A ladder of bounds on the lowest ¹Ag, ³B₃u and ¹B₃u levels of He₄⁶⁺ (R × 5R/4 rectangle, R = 1.25 bohr)

Two electrons move in the continuum around fixed nuclei: He(1), He(2), He(3) and He(4) go round a rectangle, whose side He(1)–He(2) is R and whose side He(2)–He(3) is 5R/4, where R = 1.25. In atomic units Ĥ = h₁ + h₂ + 1/r₁₂, with h = −∇²/2 − 2/r_He(1) − 2/r_He(2) − 2/r_He(3) − 2/r_He(4). Energies omit the nuclear repulsion, 2·4/1.25 + 2·4/1.5625 + 2·4/2.001 ≈ 15.518. The point group is D2h, with He(1) at (−0.78, −0.63, 0), He(2) at (−0.78, 0.63, 0), He(3) at (0.78, 0.63, 0) and He(4) at (0.78, −0.63, 0). In each of the sectors ¹Ag (totally symmetric), ³B₃u (transforming like x) and ¹B₃u, the levels are E₀ ≤ E₁ ≤ …, with each multiplet counted once. Enclose E₀.

Bounds are rounded outwards (lower ones and ρ down, upper ones up). Percentage gaps come from the printed numbers.

The simplest bound unites the centres. With the hydrogen-like g_A = −∇²/2 − 8/r_A, h = (1/4)g_He(1) + (1/4)g_He(2) + (1/4)g_He(3) + (1/4)g_He(4), so dropping the repulsion and filling each g's shells gives at least −64 for singlets (1s²) and −40 for triplets (1s 2s). The states of h below −1.51 are counted by the eigenvalues above 1 of its Birman–Schwinger kernel. Expanding that in 2024 Sturmians, with a bound on the rest, shows that eigenvalue number 29 is at most 0.974, so there are only 28: 7×ag + 5×b₃u + 5×b₂u + 2×b₁g + 4×b₁u + 2×b₂g + 2×b₃g + au. Gaussian orbitals |i⟩ approximate those, and 2×b₂u + 2×b₃u + 3×ag + b₂g + b₃g more allow for correlation. Bounds on their residuals prove h ≥ Σ eᵢ|i⟩⟨i| − 1.51(1 − P), where P projects on all 37. These are the main ones used below, with their radius about the centre of charge and their e:

orbital | √⟨r²⟩ | e
1ag | 1.01 | −6.702
1b₃u | 1.17 | −5.839
1b₂u | 1.21 | −5.344
1b₁g | 1.32 | −4.554
2ag | 1.6 | −3.498
2b₃u | 2.3 | −2.725

¹Ag has 10·11/2 (ag⊗ag) + 7·8/2 (b₃u⊗b₃u) + 7·8/2 (b₂u⊗b₂u) + 2·3/2 (b₁g⊗b₁g) + 4·5/2 (b₁u⊗b₁u) + 3·4/2 (b₂g⊗b₂g) + 3·4/2 (b₃g⊗b₃g) + 1·2/2 (au⊗au) = 137 configurations. ³B₃u has 10·7 (ag⊗b₃u) + 7·2 (b₂u⊗b₁g) + 4·3 (b₁u⊗b₂g) + 3·1 (b₃g⊗au) = 99 configurations. ¹B₃u has 10·7 (ag⊗b₃u) + 7·2 (b₂u⊗b₁g) + 4·3 (b₁u⊗b₂g) + 3·1 (b₃g⊗au) = 99 configurations. Without repulsion a configuration has its bare energy, the sum of its e. A state with an electron outside P is only known to lie above −6.702 − 1.51 = −8.212, a ceiling on every bound from these orbitals. Bazley's projection restores part of the repulsion: by Cauchy–Schwarz, 1/r₁₂ is at least the operator that is (Q r₁₂ Q)⁻¹ on a set Q of configurations and 0 elsewhere, so that replacement lowers every level.

Alone in Q, a configuration is lifted by 1/⟨r₁₂⟩, which is less than its true ⟨1/r₁₂⟩, while the others stay at their bare energies. The lowest few are:

sector | configuration | bare | ⟨r₁₂⟩ | bare + 1/⟨r₁₂⟩ | ⟨1/r₁₂⟩
¹Ag | (1ag)² | −6.702 − 6.702 = −13.404 | 1.313 | −12.64 | 0.984
¹Ag | (1b₃u)² | −5.839 − 5.839 = −11.678 | 1.509 | −11.02 | 0.917
¹Ag | (1b₂u)² | −5.344 − 5.344 = −10.688 | 1.566 | −10.05 | 0.860
¹Ag | 1ag 2ag | −6.702 − 3.498 = −10.200 | 1.674 | −9.60 | 0.857
³B₃u | 1ag 1b₃u | −6.702 − 5.839 = −12.541 | 1.759 | −11.97 | 0.632
³B₃u | 1b₂u 1b₁g | −5.344 − 4.554 = −9.898 | 1.963 | −9.39 | 0.571
³B₃u | 1ag 2b₃u | −6.702 − 2.725 = −9.427 | 2.361 | −9.00 | 0.503
³B₃u | 1b₃u 2ag | −5.839 − 3.498 = −9.337 | 1.965 | −8.83 | 0.645
¹B₃u | 1ag 1b₃u | −6.702 − 5.839 = −12.541 | 1.087 | −11.62 | 1.21
¹B₃u | 1b₂u 1b₁g | −5.344 − 4.554 = −9.898 | 1.324 | −9.14 | 1.08
¹B₃u | 1ag 2b₃u | −6.702 − 2.725 = −9.427 | 2.344 | −9.00 | 0.562
¹B₃u | 1b₃u 2ag | −5.839 − 3.498 = −9.337 | 1.613 | −8.72 | 0.831

With Q made of all configurations of the lowest orbitals (43 s in all), each sector's first two levels are bounded as follows:

orbitals | size of Q in ¹Ag | E₀ ≥ | E₁ ≥ | size of Q in ³B₃u | E₀ ≥ | E₁ ≥ | size of Q in ¹B₃u | E₀ ≥ | E₁ ≥
1 | 1 | −12.643 | −11.678 | 0 | −12.541 | −9.898 | 0 | −12.541 | −9.898
2 | 2 | −12.617 | −10.956 | 1 | −11.973 | −9.898 | 1 | −11.621 | −9.898
3 | 3 | −12.599 | −10.954 | 1 | −11.973 | −9.898 | 1 | −11.621 | −9.898
4 | 4 | −12.594 | −10.939 | 2 | −11.968 | −9.427 | 2 | −11.586 | −9.427
6 | 7 | −12.575 | −10.920 | 3 | −11.948 | −9.427 | 3 | −11.582 | −9.427
9 | 15 | −12.566 | −10.913 | 6 | −11.947 | −9.427 | 6 | −11.566 | −9.427
13 | 23 | −12.563 | −10.899 | 12 | −11.942 | −9.371 | 12 | −11.547 | −9.075
28 | 78 | −12.554 | −10.885 | 55 | −11.936 | −9.364 | 55 | −11.531 | −9.055
32 | 107 | −12.544 | −10.871 | 76 | −11.932 | −9.354 | 76 | −11.519 | −9.038
37 | 137 | −12.538 | −10.857 | 99 | −11.927 | −9.352 | 99 | −11.498 | −9.031

For a normalized ψ of K symmetrized correlated Gaussians, λ = ⟨Ĥ⟩ is an upper bound and r = (Ĥ − λ)ψ is the residual. If λ < ρ ≤ E₁, then (Ĥ − E₀)(Ĥ − ρ) ≥ 0, which gives Temple's E₀ ≥ λ − ‖r‖²/(ρ − λ). Even with half its kinetic energy, h is certified to stay above −9.1. So with T the electrons' kinetic energy and any s > 0, Ĥ + c ≥ (T + s)/2 for c = 18.2 + s/2. Dividing the product by Ĥ + c discounts the residual's short wavelengths, and gives the weighted bound E₀ ≥ λ − μ(ρ + c)/(ρ − λ) for a certified μ ≥ 2⟨r|(T + s)⁻¹|r⟩. Both norms are rounded up far enough to cover the rounding of λ.

¹Ag has ρ = −10.857, s = 2 and c = 19.2:

K | λ | ‖r‖² | μ | Temple's bound | weighted bound | seconds
2 | −12.382 | 7.20 | 0.228 | −17.11 | −13.630 | 0.2
4 | −12.446 | 5.77 | 0.122 | −16.08 | −13.087 | 0.4
8 | −12.490 | 3.90 | 0.0457 | −14.88 | −12.724 | 0.8
16 | −12.5055 | 2.49 | 0.00969 | −14.02 | −12.5546 | 1.9
32 | −12.50867 | 0.886 | 0.00148 | −13.046 | −12.51615 | 4.5
64 | −12.509177 | 0.440 | 0.000153 | −12.776 | −12.509950 | 14
128 | −12.5092271 | 0.189 | 1.71×10⁻⁵ | −12.624 | −12.5093135 | 50

In the last row ρ − λ = 1.6522271, so the weighted bound subtracts 1.71×10⁻⁵·8.343/1.6522271 ≤ 0.0000864.

³B₃u has ρ = −9.352, s = 5 and c = 20.7:

K | λ | ‖r‖² | μ | Temple's bound | weighted bound | seconds
2 | −11.795 | 8.86 | 0.186 | −15.43 | −12.659 | 0.2
4 | −11.877 | 6.69 | 0.0745 | −14.53 | −12.212 | 0.4
8 | −11.9084 | 4.39 | 0.0227 | −13.63 | −12.0092 | 0.9
16 | −11.9166 | 2.61 | 0.00553 | −12.94 | −11.9411 | 2.0
32 | −11.91895 | 1.05 | 0.000734 | −12.328 | −11.92220 | 4.6
64 | −11.919220 | 0.346 | 8.28×10⁻⁵ | −12.054 | −11.919587 | 14
128 | −11.9192507 | 0.170 | 9.22×10⁻⁶ | −11.9855 | −11.9192915 | 50

In the last row ρ − λ = 2.5672507, so the weighted bound subtracts 9.22×10⁻⁶·11.348/2.5672507 ≤ 0.0000408.

¹B₃u has ρ = −9.031, s = 5 and c = 20.7:

K | λ | ‖r‖² | μ | Temple's bound | weighted bound | seconds
2 | −11.305 | 9.06 | 0.200 | −15.29 | −12.332 | 0.2
4 | −11.375 | 6.47 | 0.0986 | −14.14 | −11.866 | 0.4
8 | −11.414 | 4.27 | 0.0290 | −13.21 | −11.557 | 0.8
16 | −11.4275 | 2.58 | 0.00711 | −12.51 | −11.4622 | 2.0
32 | −11.43057 | 1.09 | 0.00120 | −11.885 | −11.43641 | 5.3
64 | −11.431016 | 0.471 | 0.000164 | −11.628 | −11.431814 | 15
128 | −11.4310770 | 0.176 | 1.75×10⁻⁵ | −11.5045 | −11.4311621 | 51

In the last row ρ − λ = 2.4000770, so the weighted bound subtracts 1.75×10⁻⁵·11.669/2.4000770 ≤ 0.0000851.

Here are the lower bounds together. In brackets is each one's gap to the best upper bound, relative to the ionization energy (the ion's ground energy, from a separate trial function, less this level's upper bound: −6.701 + 12.509 = 5.808 for ¹Ag, −6.701 + 11.919 = 5.218 for ³B₃u, −6.701 + 11.431 = 4.730 for ¹B₃u).

method | ¹Ag | ³B₃u | ¹B₃u
united centres | −64 (887%) | −40 (538%) | −64 (1111%)
bare | −13.404 (15%) | −12.541 (12%) | −12.541 (23%)
Bazley, one configuration | −12.643 (2.3%) | −11.973 (1.0%) | −11.621 (4.0%)
Bazley, 37 orbitals | −12.538 (0.50%) | −11.927 (0.15%) | −11.498 (1.4%)
Temple | −12.624 (2.0%) | −11.9855 (1.3%) | −11.5045 (1.6%)
weighted | −12.5093135 (0.0015%) | −11.9192915 (0.00078%) | −11.4311621 (0.0018%)
E₀ ∈ | [−12.5093135, −12.5092271] | [−11.9192915, −11.9192507] | [−11.4311621, −11.4310770]

³B₃u − ¹Ag is in [0.5899356, 0.5900628], and the first row whose bound on ³B₃u proves that order is "Bazley, one configuration". ¹B₃u − ¹Ag is in [1.0780650, 1.0782365], and the first row whose bound on ¹B₃u proves that order is "Bazley, one configuration". Adding at least 15.518 for the centres puts ¹Ag above 3.008, at least 7.008 above separated ground-state He⁺ + He⁺ + He²⁺ + He²⁺ (−2 − 2 = −4). Adding at least 15.518 for the centres puts ³B₃u above 3.598, at least 7.598 above separated ground-state He⁺ + He⁺ + He²⁺ + He²⁺. The lowest triplet is ³B₃u, as the same methods give ³B₂u ≥ −11.405, ³B₁g ≥ −10.598, ³B₁u ≥ −10.029 and at least −9.580 in every other sector. The last trial functions have these means, which are not bounds (Σ runs over the electrons, and equivalent centres are averaged):

state | kinetic energy | r₁₂ | 1/r₁₂ | Σ1/r_He(1)
¹Ag | 3.510 | 1.50 | 0.815 | 2.104
³B₃u | 4.605 | 1.82 | 0.606 | 2.141
¹B₃u | 4.349 | 1.24 | 1.017 | 2.100